A one-dimensional cluster A₃BC with contact forces

The real line holds three bosons A of mass 2, one particle B of mass 1 and one particle C of mass 4. H = Σpᵢ²/2mᵢ + Σgᵢⱼδ(xᵢ − xⱼ) over ten pairs (ħ = 1), where g(AA) = −2, g(AB) = −2, g(AC) = −3 and g(BC) = −1. Is A₃BC stable, and where is the bottom E of its spectrum?

Decimal bounds, including those on the margin of stability, are rounded outwards (lower ones down, upper ones up). Percentages come from the printed bounds.

A pair of reduced mass μ has the cusp exp(−κ|x|), with κ = −μg: κ(AA) = 2 × 1 = 2, κ(AB) = 2 × 2/3 = 4/3, κ(AC) = 3 × 4/3 = 4 and κ(BC) = 1 × 4/5 = 4/5. So A₂ is bound at −½ × 2 × 2 = −2, AB is bound at −½ × 4/3 × 2 = −4/3, AC is bound at −½ × 4 × 3 = −6 and BC is bound at −½ × 4/5 × 1 = −2/5.

Hall–Post: the internal kinetic energy is the sum of the pairs' relative ones with weights (mᵢ + mⱼ)/11, and each weight divides that pair's energy. That gives E ≥ −3 × 2/(4/11) − 3 × (4/3)/(3/11) − 3 × 6/(6/11) − (2/5)/(5/11) = −9757/150 ≥ −65.0467.

Barta: E is at least the least Hψ/ψ of any positive ψ. The product ψ of the ten cusps cancels every δ, and decays in each gap at the rate a = Σκ of the pairs spanning it. With vᵢ = −∂ᵢ ln ψ/mᵢ, the ten orderings up to reflection have
ordering | a | v | Hψ/ψ = −Σ½mv² | probability
AAABC | 28/3, 44/3, 16, 64/5 | −14/3, −8/3, −2/3, 16/5, 16/5 | −824/15 | 0.0453
AAACB | 28/3, 44/3, 16, 24/5 | −14/3, −8/3, −2/3, 14/5, 24/5 | −848/15 | 0.1207
AABAC | 28/3, 44/3, 212/15, 64/5 | −14/3, −8/3, 8/15, 2/3, 16/5 | −2248/45 | 0.0512
AABCA | 28/3, 44/3, 212/15, 28/3 | −14/3, −8/3, 8/15, 6/5, 14/3 | −2416/45 | 0.0703
AACAB | 28/3, 44/3, 172/15, 24/5 | −14/3, −8/3, 4/5, 10/3, 24/5 | −264/5 | 0.1684
AACBA | 28/3, 44/3, 172/15, 28/3 | −14/3, −8/3, 4/5, 32/15, 14/3 | −488/9 | 0.0866
ABAAC | 28/3, 172/15, 212/15, 64/5 | −14/3, −32/15, −4/3, 2/3, 16/5 | −2104/45 | 0.0655
ABACA | 28/3, 172/15, 212/15, 28/3 | −14/3, −32/15, −4/3, 6/5, 14/3 | −2272/45 | 0.0899
ACAAB | 28/3, 212/15, 172/15, 24/5 | −14/3, −6/5, 4/3, 10/3, 24/5 | −736/15 | 0.1747
BAAAC | 24/5, 172/15, 212/15, 64/5 | −24/5, −10/3, −4/3, 2/3, 16/5 | −136/3 | 0.1274
The least value, in AAACB, proves E ≥ −848/15 ≥ −56.5334. The probabilities go as 1/Πa, and averaging with their unrounded values gives E ≤ −51.1793.

The v need not be a gradient. Squaring ∂ᵢ + mᵢvᵢ proves E ≥ −max Σ½mv² whenever the separation speeds of two neighbours, before and after their exchange, add up to at least −2g: 4 for AA, 4 for AB, 6 for AC and 2 for BC. The optimum rounds to this, with v reversed and negated in mirror images.
ordering | v | Σ½mv²
AAABC | −4.56, −2.56, −0.56, 2.89, 3.12 | 51.30565
AAACB | −4.52, −2.52, −0.52, 2.68, 4.45 | 51.31725
AABAC | −4.66, −2.66, 0.1, 0.65, 3.32 | 51.2635
AABCA | −4.59, −2.59, 0.44, 1.21, 4.54 | 51.4128
AACAB | −4.55, −2.55, 0.62, 3.42, 4.83 | 51.33465
AACBA | −4.55, −2.55, 0.76, 1.99, 4.58 | 51.31665
ABAAC | −4.77, −2.59, −1.35, 0.65, 3.39 | 51.33615
ABACA | −4.7, −2.34, −1.37, 1.32, 4.58 | 51.1659
ACAAB | −4.56, −1.41, 1.42, 3.42, 5.06 | 51.2844
BAAAC | −5.24, −3.42, −1.42, 0.58, 3.43 | 51.3078
In AACAB, for instance, AA has 2 × 2 = 4, AC has 3.17 + 2.83 = 6 with ACAAB, CA has 2.8 + 3.2 = 6 with AAACB and AB has 1.41 + 2.59 = 4 with AACBA. Hence E ≥ −51.4128.

For an upper bound, let the rate in a gap depend freely on the two groups that it separates: a = 9.2 for A–A₂BC, 4.9 for B–A₃C, 13.2 for C–A₃B, 14.5 for A₂–ABC, 11.6 for AB–A₂C, 14.4 for AC–A₂B and 15.7 for BC–A₃.
ordering | probability, rounded to sum to 1 | v | Σ½mv² | contacts Σga
AAABC | 0.0465 | −4.6, −2.65, −0.6, 2.5, 3.3 | 53.45 | −18.4 − 29 − 31.4 − 13.2 = −92
AAACB | 0.1254 | −4.6, −2.65, −0.6, 2.7, 4.9 | 55.13 | −18.4 − 29 − 47.1 − 4.9 = −99.4
AABAC | 0.0508 | −4.6, −2.65, 0.1, 0.6, 3.3 | 50.33 | −18.4 − 29 − 28.8 − 39.6 = −115.8
AABCA | 0.0728 | −4.6, −2.65, 0.1, 1.3, 4.6 | 52.73 | −18.4 − 29 − 14.4 − 27.6 = −89.4
AACAB | 0.1697 | −4.6, −2.65, 0.725, 3.35, 4.9 | 52.46 | −18.4 − 43.5 − 34.8 − 9.8 = −106.5
AACBA | 0.0904 | −4.6, −2.65, 0.725, 2.4, 4.6 | 53.27 | −18.4 − 43.5 − 11.6 − 18.4 = −91.9
ABAAC | 0.0634 | −4.6, −2.4, −1.4, 0.6, 3.3 | 48.14 | −18.4 − 23.2 − 28.8 − 39.6 = −110
ABACA | 0.0910 | −4.6, −2.4, −1.4, 1.3, 4.6 | 50.54 | −18.4 − 23.2 − 43.2 − 27.6 = −112.4
ACAAB | 0.1709 | −4.6, −1.3, 1.4, 3.35, 4.9 | 49.73 | −27.6 − 43.2 − 23.2 − 9.8 = −103.8
BAAAC | 0.1191 | −4.9, −3.35, −1.4, 0.6, 3.3 | 47.33 | −9.8 − 23.2 − 28.8 − 39.6 = −101.4
The unrounded entries give E ≤ −51.2338, and sums of 3, 8 and 24 such functions, with identical particles told apart and then symmetrized, give −51.2457, −51.2639 and −51.2683 (1.3 s).

Against E ≤ −51.2683, relative gaps are 27% for Hall–Post, 10% for Barta and 0.072% for the unrounded v, whose bound is −51.3050 (20 ms). Uncertified, the optimum's multipliers (and the trial state) give probability 0.174 (0.173) to AACAB, 0.167 (0.170) to ACAAB and 0.134 (0.130) to AAACB, the trial state's three likeliest orderings, while ⟨δ⟩ is 4.55 (4.55) for AA, 3.20 (3.18) for AB, 5.87 (5.88) for AC and 3.24 (3.27) for BC.

The same bound on the fragments gives thresholds of −38 for B + A₃C, at least −25.3802 for A + A₂BC, −58/3 for AB + A₂C, at least −16.5912 for C + A₃B, at least −12.1981 for AC + A₂B, at least −11.0465 for A₂ + ABC and −42/5 for BC + A₃. So A₃BC is stable, by at least 13.2683 and at most 13.3050, against B + A₃C.